The ground-state spin of Ni₁₀ as a 10-site fragment of the face-centred cubic lattice

All 10 sites are Ni²⁺ (s = 1). H = Σ J Sᵢ·Sⱼ over 19 bonds (model values, cm⁻¹):
J = 8 on 2–3, 3–5, 3–6, 3–7, 4–8, 5–8, 6–8, 8–9
J = 4 on 1–3, 1–5, 2–6, 2–7, 3–8, 4–5, 4–9, 5–9, 6–7, 6–10, 8–10
Without diagonalizing, which total spin from 0 to 10 has the least energy E(S)? M is the total Sᶻ.

Bounds are rounded outwards (lower ones down, upper ones up). Differences and the percentage come from the printed bounds.

Lieb–Mattis fails on the loop 1–3–5–1, with its 3 antiferromagnetic bonds. A best collinear state turns 2, 5, 7, 8 down and frustrates 1–3, 2–7, 3–6, 4–9, 5–8, 6–10, for an energy −108 + 2×32 = −44 and |M| = 2. Others tie with it at |M| = 0.

S(A) sums the spins on the sites A, and a ⊗ b → c gives the sizes of two spins and of their sum. In a coupled state Sᵢ acts as gᵢS(A) (projection theorem), with g = 1 at first. Joining A to B adds the energy K times the product S(A)·S(B), where K = Σ J gᵢgⱼ over the bonds between them:
  Align S(2,5,7) to 3: g = 1/3, inner bonds 4×1 = 4.
  Align S(4,6,9) to 3: g = 1/3, inner bonds 4×1 = 4.
  S(4,6,9) with S₈, 3 ⊗ 1 → 2: product (6 − 12 − 2)/2 = −4, K = 3×8×(1/3) = 8, energy −32; g scales by (12 − 4)/6 = 4/3 and −1/3.
  S₁ with S(4,6,8,9), 1 ⊗ 2 → 3: product (12 − 2 − 6)/2 = 2, K = 0, energy 0; g scales by (2 + 2)/12 = 1/3 and 2/3.
  S(2,5,7) with S₃, 3 ⊗ 1 → 2: product (6 − 12 − 2)/2 = −4, K = 3×8×(1/3) = 8, energy −32; g scales by (12 − 4)/6 = 4/3 and −1/3.
  S(2,3,5,7) with S₁₀, 2 ⊗ 1 → 3: product (12 − 6 − 2)/2 = 2, K = 0, energy 0; g scales by (6 + 2)/12 = 2/3 and 1/3.
  S(1,4,6,8,9) with S(2,3,5,7,10), 3 ⊗ 3 → 0: product (0 − 12 − 12)/2 = −12, K = 2×4×(−2/9)×(1/3) + 2×4×(8/27)×(1/3) + 4×4×(8/27)×(8/27) + 2×8×(−2/9)×(8/27) + 4×(−2/9)×(−2/9) = 544/729, energy −2176/243.
So min E ≤ 2×4 − 2×32 − 2176/243 < −64.954, with S = 0. A matrix-product state certifies E(0) ≤ −69.298. Any sector with a lower bound above that is out.

Split H − 14M into solvable pieces, whose minima add up to a lower bound. M′ is a piece's own M:
  (2/3) S₂·S₇ − (4/3)M′ is least at 1 ⊗ 1 → 1: (2/3)×(−1) − (4/3)×1 = −2; likewise S₄·S₉
  (4/3) S₃·S(1,2,7) − 4M′ is least at 1 ⊗ 3 → 2: (4/3)×(−4) − 4×2 = −40/3; likewise S₈·S(4,9,10)
  (2/3) S₃·S(2,5,7) is least at 1 ⊗ 3 → 2: (2/3)×(−4) = −8/3; likewise S₈·S(4,6,9)
  (8/3) S₃·S(2,5,6,7) is least at 1 ⊗ 4 → 3: (8/3)×(−5) = −40/3; likewise S₈·S(4,5,6,9)
  (2/3) S₅·S(1,4) − 2M′ is least at 1 ⊗ 2 → 2: (2/3)×(−1) − 2×2 = −14/3; likewise S₅·S(1,9), S₆·S(2,10) and S₆·S(7,10)
  (4/3) S(1,3,5)² − (10/3)M′ is least at spin 1: (4/3)×2 − (10/3)×1 = −2/3; likewise S(6,8,10)²
  S(3,5,8)² is least at spin 0: 0; likewise S(3,6,8)²
  (5/3) S(2,3,6,7)² − (20/3)M′ is least at spin 1: (5/3)×2 − (20/3)×1 = −10/3; likewise S(4,5,8,9)²
Bonds in several pieces get their full J: 8/3 + 4/3 = 4 on 1–3; 8/3 + 2×2/3 = 4 on 1–5; 10/3 + 8/3 + 4/3 + 2/3 = 8 on 2–3; 10/3 + 2/3 = 4 on 2–6, 2–7; 2×8/3 + 2 + 2/3 = 8 on 3–5; 10/3 + 8/3 + 2 = 8 on 3–6; 2×2 = 4 on 3–8 (and bonds equivalent by symmetry). The pieces' fields total 4 + 10/3 + 2×2 = 34/3 on 1, 10; 20/3 + 4 + 2 + 4/3 = 14 on 2, 4, 7, 9; 20/3 + 4 + 10/3 = 14 on 3, 8; 20/3 + 10/3 + 2×2 = 14 on 5, 6. The field missing on single spins costs at most 2×(8/3)×1 = 16/3. Subtract the squares' s(s+1) terms, 164/3. The sum is −2×2 − 2×40/3 − 2×8/3 − 2×40/3 − 4×14/3 − 2×2/3 − 2×10/3 − 16/3 − 164/3 = −448/3, so at M = S, E(S) ≥ −448/3 + 14S. That reaches −69.298 at S ≈ 5.72, and excludes S ≥ 6.

A moment bound minimizes ⟨H⟩ requiring only ⟨O†O⟩ ≥ 0 for spin polynomials O of a given degree (at degree 3, scalars and vectors on connected sites), and that S² acts as S(S+1) in the moments used. Optimality adds two facts about a sector's lowest state: ⟨[H, Sᵢ·Sⱼ×Sₖ]⟩ = 0, and ⟨[O, [H, O]]⟩ ≥ 0 for O = Σ c Sᵢ·Sⱼ. Certified bounds on E(S) (costs are for S = 0), with a dash where one wasn't run:
S | multiplets | degree 1 (17 moments, <0.1 s) ≥ | degree 2 (290, 0.2 s) ≥ | + optimality (290, 0.3 s) ≥ | + degree 3 (1561, 4 s) ≥ | trial ≤
0 | 603 | −95.850 | −70.914 | −70.585 | −69.483 | −69.298
1 | 1585 | −96.348 | −70.973 | −70.711 | −69.515 | −69.076
2 | 2025 | −95.326 | −70.649 | −70.360 | −68.975 | −68.560
3 | 1890 | −93.522 | −68.893 | – | – | –
4 | 1398 | −91.062 | −65.414 | – | – | –
5 | 837 | −87.867 | −60.209 | – | – | –
The spins not listed are already excluded.

Degree 1 removes none; degree 2 removes S = 3, 4 and 5; optimality removes none; degree 3 removes S = 2. E(0) is enclosed to 0.185 cm⁻¹ (0.27% of 69.298). The bounds don't decide between S = 0 and 1. The trial energy for S = 1 is 0.222 cm⁻¹ above that for 0, and E(1) is enclosed to 0.439.

Uncertified, symmetrized ⟨Sᵢ·Sⱼ⟩ at S = 0 in the last relaxation (trial state in brackets), for one bond of each symmetry class: 0.07 (0.13) on 1–3, −1.09 (−1.13) on 1–5, −1.30 (−1.33) on 2–3, −0.90 (−0.92) on 2–6, 0.94 (1.00) on 2–7, −1.01 (−1.02) on 3–5, 0.37 (0.42) on 3–6, −0.63 (−0.65) on 3–8.